Classical Heisenberg spins on the stacked kagome lattice, with J₁, J₁′ and J₃

The infinite stacked kagome lattice consists of the integer points (x, y, z) with x and y not both even, with metric R² = x² + xy + y² + z². Each site has a classical unit vector S in three dimensions, and H = Σ J Sᵢ·Sⱼ, counting each pair once, with couplings labelled by symmetry class.

class | R² | example | pairs per site
1 | 1 | (1,0,0) to (0,1,0), Δz = 0 | 2
1′ | 1 | (1,0,0) to (1,0,1), Δz = ±1 | 1
3 | 3 | (−1,0,0) to (0,1,0) | 2

Bound the ground-state energy per site, E₀, for (J₁, J₁′, J₃) = (20, −4, −7), (6, 5, −2), (8, −2, 9) and (10, 9, 8).

The Luttinger–Tisza method relaxes |S| = 1 on every site to ⟨|S|²⟩ = 1 on average. The energy is then a quadratic form in Fourier modes, so E₀ ≥ min λ(k), where λ is the lowest eigenvalue of Λ = ½ Σ J e^(ik·r), summed over the separations r from one sublattice to another. Here k·r = ux + vy + wz, and the sublattices are those of (0,1,0), (1,0,0) and (1,1,0). The nonzero upper entries are
Λ₁₁ = Λ₂₂ = Λ₃₃ = J₁′ cos w
Λ₁₂ = J₁ cos(u−v) + J₃ cos(u+v)
Λ₁₃ = J₁ cos u + J₃ cos(u−2v)
Λ₂₃ = J₁ cos v + J₃ cos(2u−v)

Symmetric points of the zone, with some exact eigenvalues, are:
k₁ = (0°, 0°, 0°): J₁′ − J₁ − J₃ (×2), 2J₁ + J₁′ + 2J₃
k₂ = (90°, 0°, 0°): J₁ + J₁′ − J₃, J₁′, J₁′ + J₃ − J₁
k₃ = (60°, −60°, 0°): (J₁ + 2J₁′ − 2J₃)/2 (×2), J₁′ + 2J₃ − J₁
k₄ = (0°, 0°, 180°): −J₁ − J₁′ − J₃ (×2), 2J₁ − J₁′ + 2J₃
k₅ = (90°, 0°, 180°): J₁ − J₁′ − J₃, −J₁′, J₃ − J₁ − J₁′
k₆ = (120°, 60°, 180°): (J₁ − 2J₁′ − 2J₃)/2 (×2), 2J₃ − J₁ − J₁′

For (20, −4, −7), in terms of each class's mean C = ⟨Sᵢ·Sⱼ⟩, the energy per site is E = 40C₁ − 4C₁′ − 14C₃ ≥ −58. A squared sum of the spins a, b, c, … of a cluster is never negative, and averaging it over the cluster's symmetry images constrains these means. Brackets give the classes of its pairs.
On the equilateral triangle a (1,0,0), b (0,1,0), c (1,1,0) [all pairs in class 1], ⟨|a + b + c|²⟩ = 3 + 6C₁, so L₁ = 1 + 2C₁ ≥ 0. So E + 38 = 20L₁ + 4(1 − C₁′) + 14(1 − C₃) ≥ 0.
In floating point, λ = −17, −31, −38, −9, −23, −30 at the symmetric points. The least found is −38, at k₃.
Coplanar spins at azimuth k·r + φ on the site at r (one φ for each sublattice), with k = (60°, −60°, 0°), φ = (0°, 0°, 180°), all at polar angle 90° (as whenever none is given), have C = (−1/2, 1, 1) and E = −38. So E₀ = −38. Relative to the size of the upper bound, the gaps were 53% (bonds) and 0 (squares). The lower bound used only ⟨|S|²⟩ = 1, so it holds for every mode. The uniform mode has eigenvalue 22, so at magnetization M, E ≥ −38 + 60M², and a field h ≥ 120, which adds −hM, saturates the spins.

For (6, 5, −2), E = 12C₁ + 5C₁′ − 4C₃ ≥ −21. Better, E + 15 = 6L₁ + 5(1 + C₁′) + 4(1 − C₃) ≥ 0.
Here λ = 1, −3, −5, −9, −13, −15 at the symmetric points. The least found is −15, at k₆.
Coplanar spins with k = (−60°, 60°, 180°), φ = (0°, 0°, 180°) have C = (−1/2, −1, 1) and E = −15. So E₀ = −15. The gaps were 40% (bonds) and 0 (squares).

For (8, −2, 9), E = 16C₁ − 2C₁′ + 18C₃ ≥ −36.
On the equilateral triangle a (1,−1,0), b (−1,0,0), c (0,1,0) [all pairs in class 3], ⟨|a + b + c|²⟩ = 3 + 6C₃, so L₂ = 1 + 2C₃ ≥ 0. So E + 19 = 8L₁ + 9L₂ + 2(1 − C₁′) ≥ 0.
Here λ = −19, −3, −7, −15, 1, −3 at the symmetric points. The least found is −19, at k₁.
Coplanar spins with k = (0°, 0°, 0°), φ = (0°, 120°, −120°) have C = (−1/2, 1, −1/2) and E = −19. So E₀ = −19. The gaps were 89% (bonds) and 0 (squares).

For (10, 9, 8), E = 20C₁ + 9C₁′ + 16C₃ ≥ −45. Better, E + 27 = 10L₁ + 8L₂ + 9(1 + C₁′) ≥ 0.
Here λ = −9, 7, 6, −27, −11, −12 at the symmetric points. The least found is −27, at k₄.
Coplanar spins with k = (0°, 0°, 180°), φ = (0°, −120°, 120°) have C = (−1/2, −1, −1/2) and E = −27. So E₀ = −27. The gaps were 67% (bonds) and 0 (squares).